Contact forces on a line: energy bounds for AAB, ABB and AABB with masses 3 : 2

Particles on a continuous line, at zero total momentum, have H = Σpᵢ²/2mᵢ − Σgᵢⱼ δ(xᵢ − xⱼ), with ħ = 1, masses m_A = 3 and m_B = 2, and couplings g_AA = −1, g_AB = 4 and g_BB = 2. Like particles are bosons. Bound the bottom E of the spectrum of AAB, ABB and AABB, and test its stability.

Bounds given as decimals are rounded outwards (lower ones down, upper ones up), and decimal values of ε down. Percentages come from the printed numbers.

Pairs. If the kinetic energy is shared out as Σaᵢⱼpᵢⱼ², with pᵢⱼ conjugate to xᵢ − xⱼ, each attractive pair contributes at least −g²/4a. With μ the reduced mass, the naive a = 1/[2μ(N − 1)], for N particles, drops the pairs' overall motion, and Hall and Post's a = (mᵢ + mⱼ)/(2μΣm) does not. Their optimized version also mixes spectators' momenta into each pᵢⱼ (particles are numbered alphabetically). Percentages are gaps to the best upper bound, relative to its size.
For AAB, the attractive pairs AB get a = 5/24 and E ≥ 2 × (−96/5) = −192/5 (120%), or a = 25/96 and E ≥ 2 × (−384/25) = −768/25 (76%). With p₁₃ = (p₁ − p₃)/2 − (33/199)p₂, the shares can be a = 0.3745, rounded down, and E ≥ −21.37 (22%).
For ABB, the attractive pairs AB and BB get a = (5/24, 1/4) and E ≥ 2 × (−96/5) − 4 = −212/5 (60%), or a = (25/84, 2/7) and E ≥ 2 × (−336/25) − 7/2 = −1519/50 (14%). With p₁₂ = (p₁ − p₂)/2 + (5/28)p₃ and p₂₃ = (p₂ − p₃)/2, the shares can be a = (0.33406, 0.19235), rounded down, and E ≥ −29.15 (9.9%).
For AABB, the attractive pairs AB and BB get a = (5/36, 1/6) and E ≥ 4 × (−144/5) − 6 = −606/5 (132%), or a = (5/24, 1/5) and E ≥ 4 × (−96/5) − 5 = −409/5 (57%). With p₁₃ = (p₁ − p₃)/2 − (2/39)p₂ + (1/13)p₄ and p₃₄ = (p₃ − p₄)/2, the shares can be a = (0.27411, 0.13505), rounded down, and E ≥ −65.78 (26%).

Orderings. Cut space into the orderings of the particles, and split each contact's g into shares y and y′ for the two orderings that meet there. In one ordering, give the particles numbers u that step up by y from left to right. Completing the squares |∂ᵢΨ + 2mᵢuᵢΨ|², with Σmu shifted to 0, absorbs those shares and leaves the energy ε = −2[Σmu² − (Σmu)²/Σm], so E ≥ min ε. One choice is y = g/2. Another is Barta's, 2mᵢuᵢ = −∂ᵢ ln ψ for ψ = exp(−Σκᵢⱼ|xᵢ − xⱼ|) with κ = μg, and then ε is ψ's local energy. Mirror images are counted together.
For AAB, κ = −3/2 (AA) and 24/5 (AB).
ordering | ε for y = g/2 | 2mu from ψ | its ε
AAB | −159/16 | −33/10, −63/10, 48/5 | −31.47
ABA | −48 | −33/10, 0, 33/10 | −3.63
Halving is limited by ABA, where u = (0, 2, 4) and E ≥ −2[56 − 16²/8] = −48 (174%). Barta's choice is limited by AAB, and gives E ≥ −31.47 (80%).
For ABB, κ = 24/5 (AB) and 2 (BB).
ordering | ε for y = g/2 | 2mu from ψ | its ε
ABB | −164/7 | −48/5, 14/5, 34/5 | −722/25
BAB | −32 | −34/5, 0, 34/5 | −578/25
Halving is limited by BAB, where u = (0, 2, 4) and E ≥ −2[44 − 14²/7] = −32 (21%). Barta's choice is limited by ABB, and gives E ≥ −722/25 (8.8%).
For AABB, κ = −3/2 (AA), 24/5 (AB) and 2 (BB).
ordering | ε for y = g/2 | 2mu from ψ | its ε
AABB | −541/20 | −81/10, −111/10, 38/5, 58/5 | −1591/20
ABAB | −496/5 | −81/10, −2, −3/2, 58/5 | −919/20
ABBA | −77 | −81/10, −2, 2, 81/10 | −23.87
BAAB | −101/4 | −58/5, 3/2, −3/2, 58/5 | −68.03
Halving is limited by ABAB, where u = (0, 2, 4, 6) and E ≥ −2[128 − 28²/10] = −496/5 (90%). Barta's choice is limited by AABB, and gives E ≥ −1591/20 (52%).

Best shares. Maximizing min ε, with y + y′ ≥ g at each contact, is a convex problem, whose solution is rounded here. The last column compares its multipliers with the orderings' probabilities in the best one-term trial state, each rounded so that they add up to 1. For AAB:
ordering | y | ε | probability
AAB | −0.5, 2.73 | −19.21 | 0.671 / 0.538
ABA | 1.27, 1.27 | −19.36 | 0.329 / 0.462
So E ≥ −19.36, and with six decimals in y, E ≥ −19.26 (10%, 0.05 s).
For ABB:
ordering | y | ε | probability
ABB | 2.177, 1 | −26.58 | 0.614 / 0.595
BAB | 1.823, 1.823 | −26.59 | 0.386 / 0.405
So E ≥ −26.59, and with six decimals in y, E ≥ −26.577 (0.15%, 0.01 s).
For AABB:
ordering | y | ε | probability
AABB | −0.5, 3, 1 | −53.45 | 0.302 / 0.249
ABAB | 1.18, 1, 2.43 | −53.43 | 0.352 / 0.374
ABBA | 1.57, 1, 1.57 | −53.42 | 0.159 / 0.210
BAAB | 2.82, −0.5, 2.82 | −53.59 | 0.187 / 0.167
So E ≥ −53.59, and with six decimals in y, E ≥ −53.47 (2.4%, 0.02 s).

Upper bounds. The state exp(−Σ c × gap between neighbours) is continuous if each rate c depends only on the two groups that the gap separates, and an ordering then has weight Π1/c, as does its mirror image.
For AAB, ψ has c = 33/10 (A|AB) and 48/5 (B|AA), and the weighted mean of its unrounded ε gives E ≤ −539/36. Rates (5, 8.6) give −17.10, and a sum of six such terms gives −17.49 (0.3 s).
For ABB, ψ has c = 48/5 (A|BB) and 34/5 (B|AB), and the weighted mean of its ε gives E ≤ −26.49. Rates (9.4, 6.9) give −26.525, and a sum of six such terms gives −26.536 (0.2 s).
For AABB, ψ has c = 81/10 (A|ABB), 58/5 (B|AAB), 96/5 (AA|BB) and 101/10 (AB|AB), and the weighted mean of its unrounded ε gives E ≤ −49.64. Rates (9.8, 11, 18, 12) give −51.66, and a sum of six such terms gives −52.22 (3.7 s).

Result. The same method bounds the fragments, whose energies are the break-up thresholds. For AAB, −19.26 ≤ E ≤ −17.49. The thresholds obey E(AB) ≥ −48/5 and E(AA) ≥ 0, so AAB is stable by at least 7.8. For ABB, −26.577 ≤ E ≤ −26.536. The thresholds obey E(AB) ≥ −48/5 and E(BB) ≥ −2, so ABB is stable by at least 16. For AABB, −53.47 ≤ E ≤ −52.22. The thresholds obey E(ABB) ≥ −26.58, E(AAB) ≥ −19.26, E(AB) + E(AB) ≥ −19.20 and E(BB) + E(AA) ≥ −2.00, so AABB is stable by at least 25.